Three Coulomb attractions of strengths 1, 1 and 2 between masses 1, 1 and 3

In the 3D continuum (ħ = 1), three particles with masses 1, 1 and 3 have
H = p₁²/2 + p₂²/2 + p₃²/6 − 1/r₁₂ − 1/r₁₃ − 2/r₂₃.
E is the bottom of the spectrum at zero total momentum, with no exchange symmetry imposed.

Final and intermediate bounds are rounded outwards (lower ones down, upper ones up), with their coefficients rounded in the safe direction and the minima after the result to the nearest. Gaps come from the printed bounds.

1. Pairs. If the momentum k is conjugate to a separation r, then ak² − g/r is a hydrogen atom, so at least −g²/(4a). A sum of such terms is at least the sum of their minima. If each particle splits its kinetic energy equally among its pairs, they get a = 1/2, 1/3, 1/3, and E ≥ −(1/(1/2) + 1/(1/3) + 4/(1/3))/4 = −4.25.

2. Pairs at zero total momentum. Each of these momenta is conjugate to its pair's separation, and is squared using p₁ + p₂ + p₃ = 0:
k₁₂ = 2p₁/3 − p₂/3, k₁₂² = 2p₁²/3 + p₂²/3 − 2p₃²/9
k₁₃ = 0.8p₁ − p₃/5, k₁₃² = 0.8p₁² − 0.16p₂² + p₃²/5
k₂₃ = 0.7p₂ − 0.3p₃, k₂₃² = −0.21p₁² + 0.7p₂² + 0.3p₃²
The kinetic energy is at least 0.438k₁₂² + 0.417k₁₃² + 0.601k₂₃², term by term:
p₁²: (2/3)·0.438 + 0.8·0.417 − 0.21·0.601 ≤ 1/2
p₂²: (1/3)·0.438 − 0.16·0.417 + 0.7·0.601 ≤ 1/2
p₃²: −(2/9)·0.438 + 0.2·0.417 + 0.3·0.601 ≤ 1/6
So E ≥ −(1/0.438 + 1/0.417 + 4/0.601)/4 ≥ −2.835.

3. Local energy. The positive ψ = exp(−r₁₂/2 − 3r₁₃/4 − 3r₂₃/2) cancels every 1/r, and by Barta's inequality E is at least the least value of
Hψ/ψ = −1/4 − 3/8 − 3/2 − (3/8)·cos θ₁ − (3/4)·cos θ₂ − (3/8)·cos θ₃,
where θᵢ is the triangle's angle at i. With unit vectors eᵢ along the opposite sides, taken round the triangle, Σ wᵢ cos θᵢ = w₁w₂w₃(Σ 1/wᵢ² − |Σ eᵢ/wᵢ|²)/2. Dropping the square leaves ((3/4)·(3/8)/(3/8) + (3/4)·(3/8)/(3/8) + (3/8)·(3/8)/(3/4))/2 = 27/32. So E ≥ −2.969.

4. A trial state. Any state's mean energy bounds E from above. Put r₁₂ = x + y, r₁₃ = x + z, r₂₃ = y + z, with volume r₁₂r₁₃r₂₃ dx dy dz. For the weight exp(−αx − βy − γz), let Π = αβγ. In units of 1/Π³, the overlap (the integral of 1) is 2(α + β + γ)(αβ + αγ + βγ) − 4Π, and the integral of 1/r₁₂ is 2α²β² + (α + β + γ)Π. By parts, ψ = e^(−F) has ⟨p²⟩ = ⟨∇²F⟩/2. Take ψ = exp(−r₁₂ − 2r₁₃ − 7r₂₃/2).
ψ² has (α, β, γ) = (6, 9, 11), Π = 594 and overlap 2·26·219 − 4·594 = 9012. 1/r₁₂ gives 2·54² + 15444 = 21276, 1/r₁₃ gives 2·66² + 15444 = 24156 and 1/r₂₃ gives 2·99² + 15444 = 35046.
Then p₁² gives 21276 + 2·24156 = 69588, p₂² gives 21276 + (7/2)·35046 = 143937 and p₃² gives 2·24156 + (7/2)·35046 = 170973. The kinetic energy is (1/2)·69588 + (1/2)·143937 + (1/6)·170973 = 135258 and the net attraction is 21276 + 24156 + 2·35046 = 115524.
Multiplying the exponents by λ gives ⟨H⟩ ≤ 15.009λ² − 12.818λ. At λ ≈ 0.4270, E ≤ −12.818²/(4·15.009) ≤ −2.736.

Result: −2.835 ≤ E ≤ −2.736. Relative to the trial state's total binding, 2.736, the gaps are 55.3% (equal shares), 3.6% (tuned shares) and 8.5% (local energy). A large basis gives −2.741 (uncertified), 0.094 above the lower bound and 0.005 below the upper.

In the trial state at λ = 0.4270, ⟨p₁²⟩ ≈ 1.4079, ⟨p₂²⟩ ≈ 2.9121 and ⟨p₃²⟩ ≈ 3.4591. The pair terms of step 2 then average:
12: 0.438·1.1406 − 1.0081 ≈ −0.509, against the minimum −0.571
13: 0.417·1.3522 − 1.1445 ≈ −0.581, against the minimum −0.600
23: 0.601·2.7805 − 2·1.6605 ≈ −1.650, against the minimum −1.664

Second case. Three particles with masses 1, 1 and 3 have
H = p₁²/2 + p₂²/2 + p₃²/6 − 1/r₁₂ − 2/r₁₃ − 2/r₂₃.

1. Pairs. If each particle splits its kinetic energy equally among its pairs, they get a = 1/2, 1/3, 1/3, and E ≥ −(1/(1/2) + 2·4/(1/3))/4 = −6.5.

2. Pairs at zero total momentum.
k₁₂ = p₁/2 − p₂/2, k₁₂² = p₁²/2 + p₂²/2 − p₃²/4
k₁₃ = 0.77p₁ − 0.23p₃, k₁₃² = 0.77p₁² − 0.1771p₂² + 0.23p₃²
k₂₃ = 0.77p₂ − 0.23p₃, k₂₃² = −0.1771p₁² + 0.77p₂² + 0.23p₃²
The kinetic energy is at least 0.347k₁₂² + 0.55k₁₃² + 0.55k₂₃², term by term:
p₁²: (1/2)·0.347 + 0.77·0.55 − 0.1771·0.55 ≤ 1/2
p₂²: (1/2)·0.347 − 0.1771·0.55 + 0.77·0.55 ≤ 1/2
p₃²: −(1/4)·0.347 + 0.23·0.55 + 0.23·0.55 ≤ 1/6
So E ≥ −(1/0.347 + 2·4/0.55)/4 ≥ −4.357.

3. Local energy. The positive ψ = exp(−r₁₂/2 − 3r₁₃/2 − 3r₂₃/2) cancels every 1/r, and by Barta's inequality E is at least the least value of
Hψ/ψ = −1/4 − 3/2 − 3/2 − (3/4)·cos θ₁ − (3/4)·cos θ₂ − (3/4)·cos θ₃,
where θᵢ is the triangle's angle at i. Dropping the square leaves 3·(3/4)/2 = 9/8. So E ≥ −4.375.

4. A trial state. Take ψ = exp(−r₁₂/2 − 3r₁₃/2 − 3r₂₃/2).
ψ² has (α, β, γ) = (4, 4, 6), Π = 96 and overlap 2·14·64 − 4·96 = 1408. 1/r₁₂ gives 2·16² + 1344 = 1856, 1/r₁₃ gives 2·24² + 1344 = 2496 and 1/r₂₃ gives 2·24² + 1344 = 2496.
Then p₁² gives (1/2)·1856 + (3/2)·2496 = 4672, p₂² gives (1/2)·1856 + (3/2)·2496 = 4672 and p₃² gives (3/2)·2496 + (3/2)·2496 = 7488. The kinetic energy is (1/2)·4672 + (1/2)·4672 + (1/6)·7488 = 5920 and the net attraction is 1856 + 2·2496 + 2·2496 = 11840.
Multiplying the exponents by λ gives ⟨H⟩ ≤ 4.2046λ² − 8.4090λ. At λ ≈ 1.0000, E ≤ −8.4090²/(4·4.2046) ≤ −4.204.

Result: −4.357 ≤ E ≤ −4.204. Relative to the trial state's total binding, 4.204, the gaps are 54.6% (equal shares), 3.6% (tuned shares) and 4.1% (local energy). A large basis gives −4.206 (uncertified).

Since ⟨k²⟩ ≥ ⟨1/r⟩², step 2 also shows that the true ground state has Σ a(⟨1/r⟩ − g/(2a))² ≤ 4.357 − 4.204 = 0.153. Hence
⟨1/r₁₂⟩ lies within √(0.153/0.347) of 1/(2·0.347), so between 0.77 and 2.11; the trial state has 1.32.
⟨1/r₁₃⟩ lies within √(0.153/0.55) of 2/(2·0.55), so between 1.29 and 2.35; the trial state has 1.77.
⟨1/r₂₃⟩ lies within √(0.153/0.55) of 2/(2·0.55), so between 1.29 and 2.35; the trial state has 1.77.

Third case. Three particles with masses 1, 1 and 3 have
H = p₁²/2 + p₂²/2 + p₃²/6 − 1/r₁₂ − 4/r₁₃ − 4/r₂₃.

1. Pairs. If each particle splits its kinetic energy equally among its pairs, they get a = 1/2, 1/3, 1/3, and E ≥ −(1/(1/2) + 2·16/(1/3))/4 = −24.5.

2. Pairs at zero total momentum.
k₁₂ = p₁/2 − p₂/2, k₁₂² = p₁²/2 + p₂²/2 − p₃²/4
k₁₃ = 0.82p₁ − 0.18p₃, k₁₃² = 0.82p₁² − 0.1476p₂² + 0.18p₃²
k₂₃ = 0.82p₂ − 0.18p₃, k₂₃² = −0.1476p₁² + 0.82p₂² + 0.18p₃²
The kinetic energy is at least 0.195k₁₂² + 0.598k₁₃² + 0.598k₂₃², term by term:
p₁²: (1/2)·0.195 + 0.82·0.598 − 0.1476·0.598 ≤ 1/2
p₂²: (1/2)·0.195 − 0.1476·0.598 + 0.82·0.598 ≤ 1/2
p₃²: −(1/4)·0.195 + 0.18·0.598 + 0.18·0.598 ≤ 1/6
So E ≥ −(1/0.195 + 2·16/0.598)/4 = −13150/897 ≥ −14.66.

3. Local energy. The positive ψ = exp(−r₁₂/2 − 3r₁₃ − 3r₂₃) cancels every 1/r, and by Barta's inequality E is at least the least value of
Hψ/ψ = −1/4 − 6 − 6 − (3/2)·cos θ₁ − (3/2)·cos θ₂ − 3·cos θ₃,
where θᵢ is the triangle's angle at i. Dropping the square leaves (3·(3/2)/(3/2) + 3·(3/2)/(3/2) + (3/2)·(3/2)/3)/2 = 27/8. So E ≥ −15.63.

4. A trial state. Take ψ = exp(−r₁₂/2 − 2r₁₃ − 2r₂₃).
ψ² has (α, β, γ) = (5, 5, 8), Π = 200 and overlap 2·18·105 − 4·200 = 2980. 1/r₁₂ gives 2·25² + 3600 = 4850, 1/r₁₃ gives 2·40² + 3600 = 6800 and 1/r₂₃ gives 2·40² + 3600 = 6800.
Then p₁² gives (1/2)·4850 + 2·6800 = 16025, p₂² gives (1/2)·4850 + 2·6800 = 16025 and p₃² gives 2·6800 + 2·6800 = 27200. The kinetic energy is (1/2)·16025 + (1/2)·16025 + (1/6)·27200 = 61675/3 and the net attraction is 4850 + 4·6800 + 4·6800 = 59250.
Multiplying the exponents by λ gives ⟨H⟩ ≤ 6.8988λ² − 19.882λ. At λ ≈ 1.441, E ≤ −19.882²/(4·6.8988) ≤ −14.32.

Result: −14.66 ≤ E ≤ −14.32. Relative to the trial state's total binding, 14.32, the gaps are 71.1% (equal shares), 2.4% (tuned shares) and 9.1% (local energy). A large basis gives −14.33 (uncertified).

In the trial state at λ = 1.441, ⟨p₁²⟩ ≈ 11.166, ⟨p₂²⟩ ≈ 11.166 and ⟨p₃²⟩ ≈ 18.953. The pair terms of step 2 then average:
12: 0.195·6.4278 − 2.3453 ≈ −1.09, against the minimum −1.28
13: 0.598·10.920 − 4·3.2882 ≈ −6.62, against the minimum −6.69
23: 0.598·10.920 − 4·3.2882 ≈ −6.62, against the minimum −6.69